The best shape of cluster for the infinite-U Hubbard model on the square lattice with flux π at n = 1/2

Spin-½ electrons move on an infinite two-dimensional lattice with sites A and B in each cell, and the operators c are projected so that no site is doubly occupied. Each cell's bonds, with the far end's cell offset in brackets, are of two types:
  α: A–B, B–A(1,0), with t = 1
  β: A–A(0,1), with t = 1; B–B(0,1), with t = −1
Each site has four bonds.

  H = −Σ_bonds t T_ij,

with T_ij = Σ_σ (c†_iσ c_jσ + h.c.) and n_i = n_i↑ + n_i↓. There are n = 1/2 electrons per site, or 1 per cell, and e is the ground-state energy per site.

Which of these clusters of seven sites gives the highest lower bound on e? Sites are named by position, so B10 is site B of cell (1,0).
  (a) A00 B00 A01 A10 B10 A20 B20
  (b) A00 B00 A01 A02 A03 A04 A10
  (c) A01 B01 B10 A11 B11 A21 A22
  (d) A00 B00 B01 A02 B02 A03 A11
  (e) A01 B01 A02 A10 A11 B11 A12
  (f) A00 B00 B01 A02 B02 A10 A12
  (g) A00 B00 A01 B01 B02 A11 A12
  (h) A00 B00 A01 B01 A02 B02 A11
  (i) A00 B00 A01 B01 B02 A10 A11

Bounds are rounded outwards (lower ones down, upper ones up). Gaps come from the printed numbers.

Averaging a ground state over the lattice's symmetries keeps its energy and gives equivalent terms equal means. All sites are equivalent. Symmetries may change signs of c, so within a type a hopping on a bond of opposite t counts with a minus sign. So if a cluster operator h has the same total coefficient, for each type of term, as one cell of H − μ Σ n_i, then 2e − μ = ⟨h⟩, which is at least the lowest level λ of h over all sectors of particle number and Sᶻ. Each bound has its own best μ, and a cluster's means refer to a mixture of the lowest states of h with the right density. A cell has two α bonds and two β bonds, so with the sites numbered as listed, equal weights are:
cluster | bonds | shape | weight of a bond (α, β) | of a site
(a) | α 12 24 45 56 67, β 13 | path | 2/5, 2 | 2/7
(b) | α 12 27, β 13 34 45 56 | path | 1, 1/2 | 2/7
(c) | α 12 24 45 56, β 35 67 | tree | 1/2, 1 | 2/7
(d) | α 12 37 45, β 23 35 46 | tree | 2/3, 2/3 | 2/7
(e) | α 12 25 56, β 13 45 57 | tree | 2/3, 2/3 | 2/7
(f) | α 12 26 45 57, β 23 35 | tree | 1/2, 1 | 2/7
(g) | α 12 34 46 57, β 13 24 45 67 | two 4-rings | 1/2, 1/2 | 2/7
(h) | α 12 34 47 56, β 13 24 35 46 | two 4-rings, one dangling site | 1/2, 1/2 | 2/7
(i) | α 12 26 34 47, β 13 24 45 67 | two 4-rings, one dangling site | 1/2, 1/2 | 2/7

Upper bounds come from trial states. Uncorrelated sites, filled at random, have energy 0. A Fermi sea with one fixed spin direction on each site (a net spin of 0.25 per site) gives e ≤ −0.9580. Separate strips holding 7/8 of the bonds, in matrix-product states of bond dimension 50, give e ≤ −0.8948. A gap is the distance from a lower bound to −0.9580, relative to the energy 0.9580 gained over the uncorrelated sites.

Each bound is at its best μ. N lists the particle numbers in one optimal mixture, with uncertified probabilities.
cluster | equal weights | optimized weights | gap | N | seconds
(a) | −1.5638 | −1.4047 | 47% | 3 (0.50), 4 (0.50) | 0.6
(b) | −1.3518 | −1.3221 | 38% | 3 (0.50), 4 (0.50) | 0.3
(c) | −1.4330 | −1.2946 | 35% | 3 (0.50), 4 (0.50) | 0.3
(d) | −1.3235 | −1.2718 | 33% | 3 (0.50), 4 (0.50) | 0.2
(e) | −1.2300 | −1.1691 | 22% | 3 (0.50), 4 (0.50) | 0.4
(f) | −1.2364 | −1.2364 | 29% | 3 (0.50), 4 (0.50) | 0.1
(g) | −1.2222 | −1.1220 | 17% | 2 (0.153), 3 (0.194), 4 (0.653) | 0.2
(h) | −1.1928 | −1.1153 | 16% | 3 (0.50), 4 (0.50) | 0.2
(i) | −1.1928 | −1.1153 | 16% | 3 (0.50), 4 (0.50) | 0.2

Clusters (h) and (i) tie for best either way. Here a cluster with more bonds always gives the better optimized bound. Reweighting helps (a) most, by 0.1591.

The weights of (a), at μ = 0, round to
  h = −1.7 T_12 − 0.17 T_24 − 0.11 T_45 − 0.01 T_56 − 0.01 T_67 − 2 T_13.
With 0, 1, 2, … electrons the lowest levels are about 0.00, −2.63, −2.797, −2.810, −2.810, −2.797, −2.63, 0.00. The proved minimum gives e ≥ −2.8097/2 ≥ −1.4049. A separate certificate, not shown, has less rounded coefficients, and its own minimum over all particle numbers gives −1.4047.

For (h), at μ = −0.41, h is the sum over rows of the coefficient times the average of the operators.
operators | equal share | mean at equal shares (uncertified) | optimized coefficient, rounded
T_ij on α bonds, total −2:
  T_12, T_56 | 1/2 | 0.78 | −0.36
  T_34 | 1/4 | 0.50 | −0.99
  T_47 | 1/4 | 0.54 | −0.65
T_ij on β bonds, total −2:
  T_13, T_35 | 1/2 | 0.57 | −0.79
  −T_24, −T_46 | 1/2 | 0.51 | −1.21
n_i, total 0.82:
  n_1, n_5 | 2/7 | 0.51 | 0.19
  n_2, n_6 | 2/7 | 0.51 | 0.23
  n_3 | 1/7 | 0.51 | 0.17
  n_4 | 1/7 | 0.50 | 0.14
  n_7 | 1/7 | 0.45 | 0.09
The levels are about 0.00, −1.35, −1.74, −1.822, −1.820, −1.51, −0.85, 0.82. The proved minimum gives e ≥ [−1.8219 − 0.41]/2 ≥ −1.1160. A separate certificate with less rounded coefficients gives −1.1153. Equal weights let ⟨T_12⟩ exceed ⟨T_34⟩ by 0.28, and the optimum brings both to about 0.57.

The gap 0.1573 of (h) splits among the terms of H by the difference of their uncertified means (each T as on the first bond of its type):
term | coefficient per site | mean in the bound | in the best trial state | part of the gap
T_ij on α bonds | −1 | 0.575 | 0.479 | 0.096
T_ij on β bonds | −1 | 0.540 | 0.479 | 0.061

Two shapes can share H, each adding its own λ. Pairing (h) with (i) gives −1.1143, and pairing it with (a), (b), (c), (d), (e), (f) or (g) gains nothing at this precision.

Result: −1.1143 ≤ e ≤ −0.9580, a gap of 16%. The lower bound comes from pairing (h) with (i), by a separate certificate that is not shown.